Do 4pσ and 4fπ cross in SN²²⁺?

An electron in ℝ³ has H = −½Δ − 16/r_A − 7/r_B in atomic units, with A and B fixed R apart. In ξ = (r_A+r_B)/R and η = (r_B−r_A)/R, the level 4pσ has axial angular momentum m = 0, 2 nodes in ξ and one node in η, and 4fπ has m = 1, no node in ξ and 2 nodes in η (the names are those of the united atom). Are their energies E(R) ever equal?

Bounds are rounded outwards (lower ones down, upper ones up). The column "apart by at least" and the percentage come from the printed bounds.

4pσ starts from charge 23's 4p as −529/32 − (3703/30)R². 3sσ and 4pσ never cross, so at large R they end at −128/9 (n = 3 on A) and −8 (n = 4 on A), 4pσ with parabolic numbers n₁ = 2, n₂ = 1. There it is about −8 − 7/R + 21/(8R²).
4fπ starts from charge 23's 4f as −529/32 − (529/120)R². 2pπ, 3dπ and 4fπ never cross, so at large R they end at −32 (n = 2 on A), −128/9 (n = 3 on A) and −8 (n = 4 on A), 4fπ with parabolic numbers n₁ = 0, n₂ = 2. There it is about −8 − 7/R − 21/(4R²).
These series put 4pσ lower at small R and 4fπ lower at large R.

With E = −2p²/R², 2r_Ar_B(H−E) is the sum of X = −∂(ξ²−1)∂ + m²/(ξ²−1) + p²(ξ²−1) − 23Rξ on ξ > 1 and Y = −∂(1−η²)∂ + m²/(1−η²) + p²(1−η²) − 9Rη on |η| < 1. 4pσ pairs X's third eigenvalue α with Y's second β, and 4fπ the lowest with the third. As α + β grows with p and vanishes at the level, a level is above a trial energy exactly when its α + β > 0 there. On Laguerre and Legendre series, X and Y are diagonal plus a sum of squares. Dropping the squares beyond a cut gives exact floors under α and β, and zeroing the coefficients beyond it gives ceilings.
At R = 0.25 and p = 0.73, 4pσ has α ≤ −2.68 and β ≤ 2.62, so α + β ≤ −0.06; 4fπ has α ≥ −12.2 and β ≥ 12.3, so α + β ≥ 0.1. So 4pσ < −2(0.73/0.25)² < 4fπ.
At R = 0.4 and p = 1.15, 4pσ has α ≥ −2.9 and β ≥ 3.3, so α + β ≥ 0.4; 4fπ has α ≤ −13.3 and β ≤ 12.9, so α + β ≤ −0.4. So 4fπ < −2(1.15/0.4)² < 4pσ.
Hence they cross between 0.25 and 0.4. At 0.4, cuts at N Laguerre and L Legendre terms give:
N | L | 4fπ | 4pσ | apart by at least | time
4 | 4 | [−18.3, −17.1] | [−16.1, −15.9] | 1 | 20 ms
4 | 6 | [−17.22, −17.21] | [−15.96, −15.95] | 1.25 | 20 ms

Bisecting [0.25, 0.4], with cuts that enclose each level to 1/30 of their difference before rounding:
R | 4pσ | 4fπ | lower | N, L (each the larger of the two levels')
0.3 | [−16.79, −16.78] | [−16.93, −16.92] | 4fπ | 5, 6
0.28 | [−16.947, −16.945] | [−16.877, −16.876] | 4pσ | 5, 6
0.29 | [−16.864, −16.863] | [−16.901, −16.900] | 4fπ | 5, 6
0.285 | [−16.905, −16.904] | [−16.889, −16.888] | 4pσ | 5, 6
0.288 | [−16.881, −16.880] | [−16.897, −16.895] | 4fπ | 5, 6
0.286 | [−16.8967, −16.8965] | [−16.8910, −16.8907] | 4pσ | 5, 7
0.287 | [−16.8885, −16.8883] | [−16.8934, −16.8932] | 4fπ | 5, 7
0.2865 | [−16.89252, −16.89250] | [−16.89210, −16.89208] | 4pσ | 6, 7
A crossing lies in [0.2865, 0.287], a range of 0.17%. The product RE falls as R grows, by the virial theorem, so the energy there is between 0.287×(−16.889)/0.2865 ≥ −16.919 and 0.2865×(−16.892)/0.287 ≤ −16.862, using long cuts for 4pσ's floor at 0.287 and its ceiling at 0.2865.

There, uncertified, 4pσ has kinetic energy 14.5, ⟨ξ⟩ = 2.99 and ⟨η⟩ = −0.24 in its eigenfunctions of X and Y, and 4fπ has 17.6, 4.18 and −0.04, so the slopes differ by 3.1/0.287 ≈ 11.

Since RE falls, on a stretch [x, y] the difference 4pσ − 4fπ is at least (y × 4pσ's floor at y − x × 4fπ's ceiling at x)/y:
on [0.65, 0.8], (0.65×17.9 − 0.8×13.6)/0.8 ≥ 0.943;
on [0.551, 0.65], (0.551×17.6 − 0.65×14.3)/0.65 ≥ 0.619;
on [0.487, 0.551], (0.487×17.4 − 0.551×14.9)/0.551 ≥ 0.478;
on [0.442, 0.487], (0.442×17.3 − 0.487×15.3)/0.487 ≥ 0.401;
on [0.41, 0.442], (0.41×17.2 − 0.442×15.7)/0.442 ≥ 0.254;
on [0.4, 0.41], (0.4×17.2 − 0.41×15.9)/0.41 ≥ 0.880.
That excludes a crossing from 0.4 to 0.8.